The occupation of π₉ in phenothiazine from energy bounds alone

Phenothiazine, C₁₂H₉NS, has the SMILES c1ccc2c(c1)Nc1ccccc1S2, whose order numbers its heavy atoms. It is held planar, with these (y, z) in Å and their images under y → −y: C1 (3.67, −0.70), C2 (3.80, 0.69), C3 (2.65, 1.48), C4 (1.37, 0.91), C5 (1.25, −0.49), C6 (2.40, −1.28), N7 (0, −1.11), S14 (0, 1.99). Hydrogens lie on the outer bisectors, with C–H = 1.09 Å and N–H = 1.01 Å. Ĥ is the Coulomb Hamiltonian of 8 of its 16 valence π electrons (96 electrons in all are frozen) in 8 orbitals: π₅² π₆² π₇² π₈² of Hartree–Fock (RHF) in 6-31G, and the lowest 4 of the 6 virtual π combinations closest to the STO-3G space. Its rounded integrals define a finite-basis problem, not the continuum one. Energies are in mEh, with totals counted from E(RHF) = −911.394 Eh. The Fock levels are π₅ −354 (16% each on C13 and C4), π₆ −350 (17% each on C11 and C2), π₇ −309 (15% each on C6 and C9), π₈ −249 (24% on S14), π₉ 200, π₁₀ 218 (17% each on C12 and C3), π₁₁ 227 (14% each on C12 and C3) and π₁₂ 263 (16% each on C11 and C2). Percentages are uncertified weights of orbitals on atoms and, below, of vectors in excitations i → a of the RHF determinant (only the largest are listed).

ψ is the lowest of 900 ¹A₁ states (in C₂v), and A is the occupation of π₉, the number of electrons in that orbital. Operators are projected on these states. Enclose ⟨A⟩ in ψ from the concavity of the lowest energy of Ĥ + λA, using a sharp floor under the second level and these trial states, found anew at each λ in fixed orbitals: Ritz vectors in the Hartree–Fock determinant's Krylov spaces. Bounds are rounded outwards. Widths are taken from the printed bounds; other table entries, intermediate steps and diagnostics use unrounded values.

As exceptions, the worked example's bounds on ⟨A⟩, its δ, each λ* and ratios quoted in the text come from the printed numbers. The Ritz bound U is rounded up, and Temple's L down.

The RHF value is 0. A's spectrum lies between A₋ = 0 and A₊ = 2. With ψ as a trial state, the lowest ¹A₁ level of Ĥ + λA obeys E₀(λ) ≤ E₀(0) + λ⟨A⟩. So ⟨A⟩ is enclosed by a Ritz bound U ≥ E₀(0) and Temple's L = E − σ²/(β − E) ≤ E₀(±λ), where E and σ are a trial state's mean energy and spread. β is the second level (at λ = 0, 59% π₈ → π₁₁) rounded down, and is proved by an untimed Cholesky factorization after lifting the lowest state. λ is in mEh.

Krylov 4 (4 functions) has U = −57.092. At λ = 100, L = −53.8625 − 13.316²/(264 + 53.8625) ≈ −54.421, so ⟨A⟩ ≥ (−54.421 + 57.092)/100 ≈ 0.026. At λ = −50, L = −59.1820 − 16.396²/(238 + 59.1820) ≈ −60.087, so ⟨A⟩ ≤ (−57.092 + 60.087)/50 ≈ 0.060.
λ | E | σ | β | L | ⟨A⟩
−200 | −69.186 | 32.0 | 64 | −76.883 | ≤ 0.099
−100 | −61.739 | 19.5 | 213 | −63.118 | ≤ 0.061
−50 | −59.182 | 16.4 | 238 | −60.087 | ≤ 0.060
−20 | −57.882 | 15.2 | 247 | −58.640 | ≤ 0.078
−10 | −57.480 | 14.9 | 249 | −58.204 | ≤ 0.112
0 | −57.093 | 14.6 | 251 | −57.786 | –
20 | −56.359 | 14.2 | 255 | −57.003 | ≥ 0.004
50 | −55.347 | 13.7 | 259 | −55.944 | ≥ 0.022
100 | −53.863 | 13.3 | 264 | −54.421 | ≥ 0.026
200 | −51.463 | 13.4 | 269 | −52.022 | ≥ 0.025
500 | −46.850 | 16.1 | 277 | −47.649 | ≥ 0.018

Summed over excited states, the uncertified curvature −E₀″(0) is χ = 2×0.0391²/560 (10% π₈² → π₉²) + 2×0.114²/574 (14% π₇ π₈ → π₉ π₁₀) + 2×0.0484²/683 (11% π₅ π₇ → π₁₀ π₁₁) + 2×0.0441²/719 (7.5% π₅ π₆ → π₁₀²) + … ≈ 0.000151. If the uncertainty δ = U − L(0) = 0.694 and χ stayed constant, ±λ would give a width of 2δ/λ + χλ, which is least, 0.029, at λ* = √(1.388/0.000151) ≈ 96. Of the actual 0.034, rounding aside, about 53% comes from the errors of L, 31% from curvature and the rest from the error of U. Upper bounds E cannot replace L: doing so at λ = ±5 would claim [0.03768, 0.03836], and miss the true 0.03889.

For each trial space, trying round λ in a range set by λ*, the excitation gap and A's spread, and with the width in units of 0.0389, the distance from RHF's 0 to the uncertified true 0.0389:
trial | dimension | ms each | δ | λ* | best λ tried | lower | upper | width
RHF | 1 | <0.1 | 170 | 1500 | 2000, −100 | A₋ | A₊ | 51
Krylov 2 | 2 | 0.8 | 18 | 490 | 1000, −100 | A₋ | 0.28 | 7.2
Krylov 4 | 4 | 1 | 0.69 | 96 | 100, −50 | 0.026 | 0.060 | 0.87
Krylov 6 | 6 | 2 | 0.024 | 18 | ±20 | 0.0363 | 0.0419 | 0.14
Krylov 8 | 8 | 3 | 0.0033 | 6.6 | ±5 | 0.0378 | 0.0400 | 0.057

From Krylov 4 to Krylov 8, δ shrinks 210-fold and the width 15-fold. The largest changes of occupation from RHF are π₅ −0.039, π₆ −0.040, π₇ −0.040, π₁₀ +0.043 and π₁₁ +0.040 (uncertified).